A particle in a polyiamond of 32 triangles

·· ·· ▲A ▼B ▲C ·· ·· ··
▼D ▲E ▼F ▲G ▼H ▲I ▼J ··
▲K ▼L ▲M ▼N ▲O ▼P ▲Q ▼R
▼S ▲T ▼U ▲V ▼W ▲X ▼Y ▲Z
·· ·· ▲a ▼b ▲c ▼d ▲e ▼f

These equilateral triangles of side 1 are joined along their common edges. Bound the lowest eigenvalue λ₁ of the continuum −∇² with hard walls. Which corners limit the accuracy?

Bounds are rounded outwards (lower ones down, upper ones up), and the tabulated levels μ are rounded down. Gaps come from the printed bounds.

The area is 8√3, so Faber–Krahn gives λ₁ ≥ 1.311. Along the three lattice directions, chord lengths ℓ are at most (5, 4, 4) in F, G, H, I, N, O, P and W; (4, 4, 4) in E, L, M, U and V; (5, 4, 3) in Q, X and Y. Each chord costs at least π²/ℓ², |∇ψ|² is 2/3 of the three squared derivatives' sum, and no triangle, listed or not, has a smaller Σ1/ℓ² than the first, so λ₁ ≥ (2π²/3)(1/25 + 1/16 + 1/16) ≥ 1.085.

Crouzeix–Raviart functions are linear on each triangle and match only at edge midpoints. Their lowest level μ obeys μu = 16u − 4s, where s sums u over the other edges of an edge's two triangles. By Collatz–Wielandt, the largest s/u for any positive u on the 39 inner edges bounds μ from below:

edge | u | s | s/u ≤
AB | 14 | 34 + 14 = 48 | 3.429
AF | 34 | 14 + 47 + 64 = 125 | 3.677
BC | 14 | 14 + 37 = 51 | 3.643
CH | 37 | 14 + 66 + 55 = 135 | 3.649
DE | 26 | 47 + 48 = 95 | 3.654
EF | 47 | 34 + 26 + 48 + 64 = 172 | 3.660
EL | 48 | 26 + 47 + 35 + 66 = 174 | 3.625
FG | 64 | 34 + 47 + 66 + 86 = 233 | 3.641
GH | 66 | 37 + 64 + 86 + 55 = 242 | 3.667
GN | 86 | 64 + 66 + 87 + 96 = 313 | 3.640
HI | 55 | 37 + 66 + 33 + 65 = 201 | 3.655
IJ | 33 | 55 + 65 = 120 | 3.637
IP | 65 | 55 + 33 + 87 + 64 = 239 | 3.677
KL | 35 | 48 + 14 + 66 = 128 | 3.658
KS | 14 | 35 + 16 = 51 | 3.643
LM | 66 | 48 + 35 + 87 + 72 = 242 | 3.667
MN | 87 | 86 + 66 + 72 + 96 = 320 | 3.679
MU | 72 | 66 + 87 + 43 + 68 = 264 | 3.667
NO | 96 | 86 + 87 + 87 + 93 = 353 | 3.678
OP | 87 | 65 + 96 + 93 + 64 = 318 | 3.656
OW | 93 | 96 + 87 + 80 + 77 = 340 | 3.656
PQ | 64 | 65 + 87 + 32 + 51 = 235 | 3.672
QR | 32 | 64 + 51 = 115 | 3.594
QY | 51 | 64 + 32 + 58 + 33 = 187 | 3.667
ST | 16 | 14 + 43 = 57 | 3.563
TU | 43 | 72 + 16 + 68 = 156 | 3.628
UV | 68 | 72 + 43 + 80 + 55 = 250 | 3.677
VW | 80 | 93 + 68 + 55 + 77 = 293 | 3.663
Vb | 55 | 68 + 80 + 24 + 30 = 202 | 3.673
WX | 77 | 93 + 80 + 58 + 52 = 283 | 3.676
XY | 58 | 51 + 77 + 52 + 33 = 213 | 3.673
Xd | 52 | 77 + 58 + 30 + 26 = 191 | 3.674
YZ | 33 | 51 + 58 + 12 = 121 | 3.667
Zf | 12 | 33 + 11 = 44 | 3.667
ab | 24 | 55 + 30 = 85 | 3.542
bc | 30 | 55 + 24 + 30 = 109 | 3.634
cd | 30 | 52 + 30 + 26 = 108 | 3.600
de | 26 | 52 + 30 + 11 = 93 | 3.577
ef | 11 | 12 + 26 = 38 | 3.455

So μ ≥ 16 − 4×320/87 = 112/87, from MN. Liu's bound 1/λ₁ ≤ 1/μ + (0.1893h)² allows for what such functions miss on triangles of side h. With h = 1 it gives λ₁ ≥ 1.230. From above, take a continuous piecewise linear ψ with these values on the lattice with h = 1/2, where dots lie on the wall:

             ·   ·   ·
           ·   3   3   ·
 ·   ·   ·   6   8   6   ·   ·   ·
   ·   3   8  12  13   9   4   ·
     ·   8  14  17  16  10   ·   ·   ·
   ·   6  13  18  19  16  10   3   ·
 ·   3   9  14  18  18  15   8   ·
   ·   4   7  12  15  15  11   5   ·
     ·   ·   ·   9  11  10   7   3   ·
           ·   3   5   6   5   3   ·
         ·   ·   ·   ·   ·   ·   ·

With Σψ² = 5289 and Σψψ′ = 14218 over neighbouring pairs, λ₁ ≤ 32(15867 − 14218)/(15867 + 14218) ≤ 1.754. On finer meshes, the same two methods give:

h | edges | μ | lower | upper | gap/upper | time
1/2 | 174 | 1.5134 | 1.493 | 1.745 | 14% | 20 ms
1/4 | 732 | 1.5727 | 1.567 | 1.659 | 5.5% | 40 ms
1/8 | 3000 | 1.5959 | 1.594 | 1.629 | 2.1% | 90 ms
1/16 | 12144 | 1.605 | 1.604 | 1.619 | 0.93% | 1.0 s (also bounding λ₂ to λ₅)

The finest mesh also proves λ₂ ≥ ρ = 3.33. For a normalized trial state u of energy Λ < ρ and a field σ with div σ = −Λu, let η² = ∫|σ − ∇u|². Lehmann–Goerisch gives 1/λ₁ ≤ 1/Λ + ρη²/(Λ²(ρ − Λ)).

degree | triangles | η² | lower | upper Λ | gap/upper | time
2 | 128 | 0.025 | 1.581 | 1.6293 | 3.0% | 30 ms
4 | 128 | 0.00624 | 1.603 | 1.616 | 0.80% | 40 ms
2 | 256, graded | 0.00343 | 1.6079 | 1.6146 | 0.41% | 30 ms
4 | 384, graded | 2.95×10⁻⁵ | 1.611488 | 1.611546 | 0.0036% | 90 ms

At a corner of angle θ, ψ grows as r to the power 180°/θ. With degree 4 and no grading, the small triangles that touch singular corners hold these shares of η²:

corner shared by | angle | exponent | share
TUVab | 300° | 3/5 | 44.9%
IJPQR | 300° | 3/5 | 39.4%
CHIJ | 240° | 3/4 | 4.4%
QRYZ | 240° | 3/4 | 3.8%
DEKL | 240° | 3/4 | 3.7%
ADEF | 240° | 3/4 | 3.4%
the other six together | – | – | 0.1%

The rest of the mesh holds 0.3%.